A sum of squares for the transverse-field Ising model on an infinite sawtooth chain

Each site has a spin ½ with Pauli matrices X, Y, Z, and a string is a product of these. H is the sum of h over all shifts of the site numbers by multiples of 2. Enclose the ground-state energy per cell, e₀, for
  (a) h = −Z₁Z₂ − Z₁Z₃ − Z₂Z₃ − 4X₁ − 4X₂
  (b) h = Z₁Z₂ + Z₁Z₃ + Z₂Z₃ − X₁ − X₂
  (c) h = Z₁Z₂ + Z₁Z₃ − Z₂Z₃ − 2X₁ − 2X₂

Bounds are rounded outwards (lower ones down, upper ones up). Unless stated otherwise, percentages come from the rounded numbers as printed.

(a) Giving each term its own lowest eigenvalue, e₀ ≥ −11. The aim is to write the energy as a constant plus squares A†A, whose means cannot be negative. H is unchanged by shifts. Average the ground state over them, and write ≃ between operators that then have equal means. In A†A, two strings with real coefficients leave a cross term only if they commute, and a relative factor i reverses that. Take
  A₁ = 5 − 5X₁ − Z₁Z₅
    A₁² = 51 − 50X₁ − 10Z₁Z₅
  A₂ = 5 − Z₁Z₃ − Z₃Z₅ − 5X₃
    A₂² = 52 − 10Z₁Z₃ − 10Z₃Z₅ − 50X₃ + 2Z₁Z₅ ≃ 52 − 20Z₁Z₃ − 50X₁ + 2Z₁Z₅
  A₃ = 4 − Z₁Z₂ − Z₂Z₃ − 4X₂
    A₃² = 34 − 8Z₁Z₂ − 8Z₂Z₃ − 32X₂ + 2Z₁Z₃
Let W = A₁² + 5A₂² + 10A₃², and compare it with the energy term by term:
operator | coefficient in W | in 80h
Z₁Z₂ | 10·(−8) = −80 | −80
Z₁Z₃ | 5·(−20) + 10·2 = −80 | −80
Z₂Z₃ | 10·(−8) = −80 | −80
X₁ | −50 + 5·(−50) = −300 | −320
X₂ | 10·(−32) = −320 | −320
Z₁Z₅ | −10 + 5·2 = 0 | 0
1 | 51 + 5·52 + 10·34 = 651 | 0
So 80h ≃ W − 651 − 20X₁. As ⟨W⟩ ≥ 0 and no string's mean exceeds 1 in size, e₀ ≥ (−651 − 20)/80 = −8.3875.

For an upper bound, take the state (unnormalized, with Z = 1 on ↑), repeated every two sites:
  7|↑↑⟩ + 6|↑↓⟩ + 6|↓↑⟩ + 7|↓↓⟩ on sites 2 and 3, with ⟨X₂⟩ = ⟨X₃⟩ = 84/85, ⟨Z₂⟩ = ⟨Z₃⟩ = 0, ⟨Z₂Z₃⟩ = 13/85
A term's mean is the product of its parts' means in the blocks. This gives ⟨h⟩ = −13/85 − 4·(84/85) − 4·(84/85) = −137/17 ≤ −8.0588.

Hence −8.3875 ≤ e₀ ≤ −8.0588, a gap of 4.1% of the trial energy's depth below the spectrum's mean (at 0). A ring of 12 sites gives −8.215 (uncertified). Of the unrounded lower bound's slack in that ring, in shares rounded to add up, the squares in turn hold 19%, 36%, 39%, and the leftover terms 6%.

(b) Term by term, e₀ ≥ −5. Average as before. Take
  A₁ = 4 + 8Z₃Z₄ + 6Z₃Z₅ − iZ₁Y₃ − 7iZ₃Y₄ − 3iZ₃Y₅
    A₁†A₁ = 175 + 64Z₃Z₄ + 48Z₃Z₅ + 96Z₄Z₅ − 16Z₁X₃Z₄ − 112X₄ − 12Z₁X₃Z₅ − 36X₅ + 42Y₄Y₅ ≃ 175 + 64Z₁Z₂ + 48Z₁Z₃ + 96Z₂Z₃ − 16Z₁X₃Z₄ − 112X₂ − 12Z₁X₃Z₅ − 36X₁ + 42Y₂Y₃
  A₂ = 6 + 2Z₁Z₃ − 7X₃ + 3iY₂Z₃ + 4iY₃Z₄ + 3iY₃Z₅
    A₂†A₂ = 123 + 24Z₁Z₃ − 84X₃ + 16Z₁X₃Z₄ + 12Z₁X₃Z₅ − 42Y₂Y₃ + 56Z₃Z₄ + 42Z₃Z₅ + 24Z₄Z₅ ≃ 123 + 66Z₁Z₃ − 84X₁ + 16Z₁X₃Z₄ + 12Z₁X₃Z₅ − 42Y₂Y₃ + 56Z₁Z₂ + 24Z₂Z₃
Let W = A₁†A₁ + A₂†A₂:
operator | in W | in 120h
Z₁Z₂ | 64 + 56 = 120 | 120
Z₁Z₃ | 48 + 66 = 114 | 120
Z₂Z₃ | 96 + 24 = 120 | 120
X₁ | −36 − 84 = −120 | −120
X₂ | −112 | −120
Z₁X₃Z₄ | −16 + 16 = 0 | 0
Z₁X₃Z₅ | −12 + 12 = 0 | 0
Y₂Y₃ | 42 − 42 = 0 | 0
1 | 175 + 123 = 298 | 0
So 120h ≃ W − 298 + 6Z₁Z₃ − 8X₂. Thus e₀ ≥ (−298 − 6 − 8)/120 = −13/5 = −2.6.

For an upper bound, start from the state with X₁ = X₂ = 1, repeated every two sites. With c = cos θ and s = sin θ, U = exp(iθG/2) has U†PU = cP + i·sPG if P anticommutes with G. Apply U, with all its repeats, in turn for
  G = Y₂Z₃, c₁ = 15/17, s₁ = −8/17
  G = Z₁Y₂, c₂ = 12/13, s₂ = −5/13
  G = Z₂Y₃, c₃ = 40/41, s₃ = 9/41
Only products of the fixed strings have nonzero means in the starting state, so ⟨Z₁Z₂⟩ = c₁s₂c₃ = −3000/9061, ⟨Z₁Z₃⟩ = c₂s₂c₃s₃ = −21600/284089, ⟨Z₂Z₃⟩ = s₁c₂c₃ + c₁c₂s₃ = −2220/9061, ⟨X₁⟩ = ⟨X₂⟩ = c₁c₂c₃ − s₁c₂s₃ = 8064/9061. This gives ⟨h⟩ = −3000/9061 − 21600/284089 − 2220/9061 − 8064/9061 − 8064/9061 ≤ −2.4320.

Hence −2.6 ≤ e₀ ≤ −2.4320, a gap of 6.9% of the trial energy's depth below the spectrum's mean (at 0). A ring of 12 sites gives −2.479. The squares hold 28%, 37%, and the leftover terms 35%.

(c) Term by term, e₀ ≥ −7. Average as before. Take
  A₁ = 3 + 3Z₁Z₃ − 2X₁ − 2iZ₁Y₃
    A₁†A₁ = 26 + 18Z₁Z₃ − 12X₁ − 12X₃ + 8Y₁Y₃ ≃ 26 + 18Z₁Z₃ − 24X₁ + 8Y₁Y₃
  A₂ = 5 + 3Z₃Z₅ + Z₄Z₅ − 6X₃ + 3iY₁Z₃ + 2iY₃Z₄
    A₂†A₂ = 84 + 30Z₃Z₅ + 10Z₄Z₅ − 60X₃ + 30Z₃Z₄ − 36Y₁Y₃ ≃ 84 + 30Z₁Z₃ + 10Z₂Z₃ − 60X₁ + 30Z₁Z₂ − 36Y₁Y₃
  A₃ = 3Z₁ + 10Z₂ − 5Z₃ − 9iY₂
    A₃†A₃ = 215 + 60Z₁Z₂ − 30Z₁Z₃ − 100Z₂Z₃ − 180X₂
Let W = 5A₁†A₁ + A₂†A₂ + A₃†A₃:
operator | in W | in 90h
Z₁Z₂ | 30 + 60 = 90 | 90
Z₁Z₃ | 5·18 + 30 − 30 = 90 | 90
Z₂Z₃ | 10 − 100 = −90 | −90
X₁ | 5·(−24) − 60 = −180 | −180
X₂ | −180 | −180
Y₁Y₃ | 5·8 − 36 = 4 | 0
1 | 5·26 + 84 + 215 = 429 | 0
So 90h ≃ W − 429 − 4Y₁Y₃. Thus e₀ ≥ (−429 − 4)/90 = −433/90 ≥ −4.8112.

For an upper bound, take these blocks side by side, repeated every four sites:
  |↑↑↑⟩ + 3|↑↑↓⟩ + 2|↑↓↑⟩ + 7|↑↓↓⟩ + |↓↑↑⟩ + |↓↑↓⟩ + |↓↓↑⟩ + 2|↓↓↓⟩ on sites 1, 2 and 3, with ⟨X₁⟩ = ⟨X₃⟩ = ⟨Z₂Z₃⟩ = 4/7, ⟨Z₁⟩ = 4/5, ⟨X₂⟩ = 26/35, ⟨Z₃⟩ = −4/5, ⟨Z₁Z₂⟩ = −4/7, ⟨Z₁Z₃⟩ = −5/7
  2|↑⟩ + |↓⟩ on site 4, with ⟨X₄⟩ = 4/5, ⟨Z₄⟩ = 3/5
The terms of h and of its shift by 2 give e₀ ≤ [−4/7 − 5/7 − 4/7 − 2·(4/7) − 2·(26/35) + (−4/5)·(3/5) + (−4/5)·(4/5) − (3/5)·(4/5) − 2·(4/7) − 2·(4/5)]/2 = −309/70 ≤ −4.4142.

Hence −4.8112 ≤ e₀ ≤ −4.4142, a gap of 9.0% of the trial energy's depth below the spectrum's mean (at 0). A ring of 12 sites gives −4.528. The squares hold 16%, 43%, 28%, and the leftover terms 13%.